Overlapping pair projectors on a graph of six sites and nine bonds

Each site has d states, and Pᵢⱼ projects two sites on the pair state (i,j) = Σₖ|kk⟩/√d. Enclose the lowest eigenvalue E₀ of
  (a) H = −P₁₂ − 3P₁₃ − 4P₂₃ − 3P₂₄ − 4P₃₄ − P₃₅ − P₃₆ − P₄₅ − P₄₆, with d = 3
  (b) H = −3P₁₂ − 4P₁₃ − 2P₂₃ − 2P₂₄ − 3P₃₄ − 3P₃₅ − 3P₃₆ − 2P₄₅ − 2P₄₆, with d = 5
  (c) H = −P₁₂ − P₁₃ − P₂₃ − P₂₄ − P₃₄ − P₃₅ − P₃₆ − P₄₅ − P₄₆, with d = 3

Bounds, including intermediate ones, are rounded outwards (lower ones down, upper ones up). Percentages come from the rounded numbers as printed.

(a) Giving each term its own lowest eigenvalue, E₀ ≥ −19. Two projectors that share a site obey PP′P = P/d², so their ranges overlap by 1/d. Divide each bond's coupling into weights w for its two ends. Around one site, Σ wP is then at most the top eigenvalue of the Gram matrix with diagonal w and other entries √(ww′)/d. That matrix is diagonal plus rank one, so a number λ, no less than any w, is at least that eigenvalue if Σ w/(dλ − (d − 1)w) ≤ 1. Split −H into the left sides of
  P₁₂ + (3/2)P₂₃ + (3/2)P₂₄ ≤ 2.27, as 1/4.81 + 1.5/3.81 + 1.5/3.81 ≤ 0.9954
  3P₁₃ + (5/2)P₂₃ + (5/2)P₃₄ + P₃₅ + P₃₆ ≤ 4.96, as 3/8.88 + 2.5/9.88 + 2.5/9.88 + 1/12.88 + 1/12.88 ≤ 0.9992
  (3/2)P₂₄ + (3/2)P₃₄ + P₄₅ + P₄₆ ≤ 2.55, as 1.5/4.65 + 1.5/4.65 + 1/5.65 + 1/5.65 ≤ 0.9992
So E₀ ≥ −9.78.

For an upper bound, take 3a + 2b + c with a = (1,3)(2,4)(5,6), b = (1,2)(3,4)(5,6), c = (1,4)(2,3)(5,6). Two such products, drawn together, form loops, and overlap by d^(loops − pairs). Pᵢⱼ multiplies that by 1 if i and j are an odd number of steps apart on a loop, by 1/d if an even number, and by 1/d² if on different loops. So
  ⟨a|H|a⟩ = −(6 + 13/9) = −67/9
  ⟨a|b⟩ = 1/3, ⟨a|H|b⟩ = −(1/3)(11 + 4/3 + 4/9) = −115/27
  ⟨a|c⟩ = 1/3, ⟨a|H|c⟩ = −(1/3)(10 + 5/3 + 4/9) = −109/27
  ⟨b|H|b⟩ = −(5 + 14/9) = −59/9
  ⟨b|c⟩ = 1/3, ⟨b|H|c⟩ = −(1/3)(9 + 6/3 + 4/9) = −103/27
  ⟨c|H|c⟩ = −(4 + 15/9) = −17/3
and ⟨H⟩ = [9·(−67/9) + 12·(−115/27) + 6·(−109/27) + 4·(−59/9) + 4·(−103/27) − 17/3]/[9 + 12·(1/3) + 6·(1/3) + 4 + 4·(1/3) + 1] = −1279/144 ≤ −8.8819.

Hence −9.78 ≤ E₀ ≤ −8.8819, a gap of 13% of the trial energy's depth below the spectrum's mean (at −19/9). Numerically (uncertified) E₀ ≈ −9.3839, so the upper bound has 56% of the slack.

(b) Term by term, E₀ ≥ −24. Split −H into the left sides of
  2P₁₂ + (3/2)P₁₃ ≤ 2.18, as 2/2.9 + 1.5/4.9 ≤ 0.9958
  P₁₂ + (1/2)P₂₃ + (1/2)P₂₄ ≤ 1.09, as 1/1.45 + 0.5/3.45 + 0.5/3.45 ≤ 0.9796
  (5/2)P₁₃ + (3/2)P₂₃ + 2P₃₄ + 3P₃₅ + 3P₃₆ ≤ 4.51, as 2.5/12.55 + 1.5/16.55 + 2/14.55 + 3/10.55 + 3/10.55 ≤ 0.9961
  (3/2)P₂₄ + P₃₄ + 2P₄₅ + 2P₄₆ ≤ 2.74, as 1.5/7.7 + 1/9.7 + 2/5.7 + 2/5.7 ≤ 0.9997
So E₀ ≥ −10.52.

For an upper bound, take 2a + 2b + c with a = (1,2)(3,5)(4,6), b = (1,2)(3,6)(4,5), c = (1,2)(3,4)(5,6). So
  ⟨a|H|a⟩ = −(8 + 16/25) = −216/25
  ⟨a|b⟩ = 1/5, ⟨a|H|b⟩ = −(1/5)(13 + 3/5 + 8/25) = −348/125
  ⟨a|c⟩ = 1/5, ⟨a|H|c⟩ = −(1/5)(11 + 5/5 + 8/25) = −308/125
  ⟨b|H|b⟩ = −(8 + 16/25) = −216/25
  ⟨b|c⟩ = 1/5, ⟨b|H|c⟩ = −(1/5)(11 + 5/5 + 8/25) = −308/125
  ⟨c|H|c⟩ = −(6 + 18/25) = −168/25
and ⟨H⟩ = [4·(−216/25) + 8·(−348/125) + 4·(−308/125) + 4·(−216/25) + 4·(−308/125) − 168/25]/[4 + 8·(1/5) + 4·(1/5) + 4 + 4·(1/5) + 1] ≤ −9.6577.

Hence −10.52 ≤ E₀ ≤ −9.6577, a gap of 9.9% of the trial energy's depth below the spectrum's mean (at −24/25).

(c) Term by term, E₀ ≥ −9. Split −H into the left sides of
  P₁₂ + (1/2)P₂₃ + (1/2)P₂₄ ≤ 1.21, as 1/1.63 + 0.5/2.63 + 0.5/2.63 ≤ 0.9938
  P₁₃ + (1/2)P₂₃ + (1/2)P₃₄ + P₃₅ + P₃₆ ≤ 1.94, as 1/3.82 + 0.5/4.82 + 0.5/4.82 + 1/3.82 + 1/3.82 ≤ 0.9929
  (1/2)P₂₄ + (1/2)P₃₄ + P₄₅ + P₄₆ ≤ 1.58, as 0.5/3.74 + 0.5/3.74 + 1/2.74 + 1/2.74 ≤ 0.9974
So E₀ ≥ −4.73.

For an upper bound, take 2a + 2b + c with a = (1,2)(3,5)(4,6), b = (1,2)(3,6)(4,5), c = (1,3)(2,4)(5,6). So
  ⟨a|H|a⟩ = −(3 + 6/9) = −11/3
  ⟨a|b⟩ = 1/3, ⟨a|H|b⟩ = −(1/3)(5 + 1/3 + 3/9) = −17/9
  ⟨a|c⟩ = 1/9, ⟨a|H|c⟩ = −(1/9)(6 + 3/3) = −7/9
  ⟨b|H|b⟩ = −(3 + 6/9) = −11/3
  ⟨b|c⟩ = 1/9, ⟨b|H|c⟩ = −(1/9)(6 + 3/3) = −7/9
  ⟨c|H|c⟩ = −(2 + 7/9) = −25/9
and ⟨H⟩ = [4·(−11/3) + 8·(−17/9) + 4·(−7/9) + 4·(−11/3) + 4·(−7/9) − 25/9]/[4 + 8·(1/3) + 4·(1/9) + 4 + 4·(1/9) + 1] = −481/113 ≤ −4.2566.

Hence −4.73 ≤ E₀ ≤ −4.2566, a gap of 15% of the trial energy's depth below the spectrum's mean (at −1). Numerically E₀ ≈ −4.5621, so the upper bound has 65% of the slack.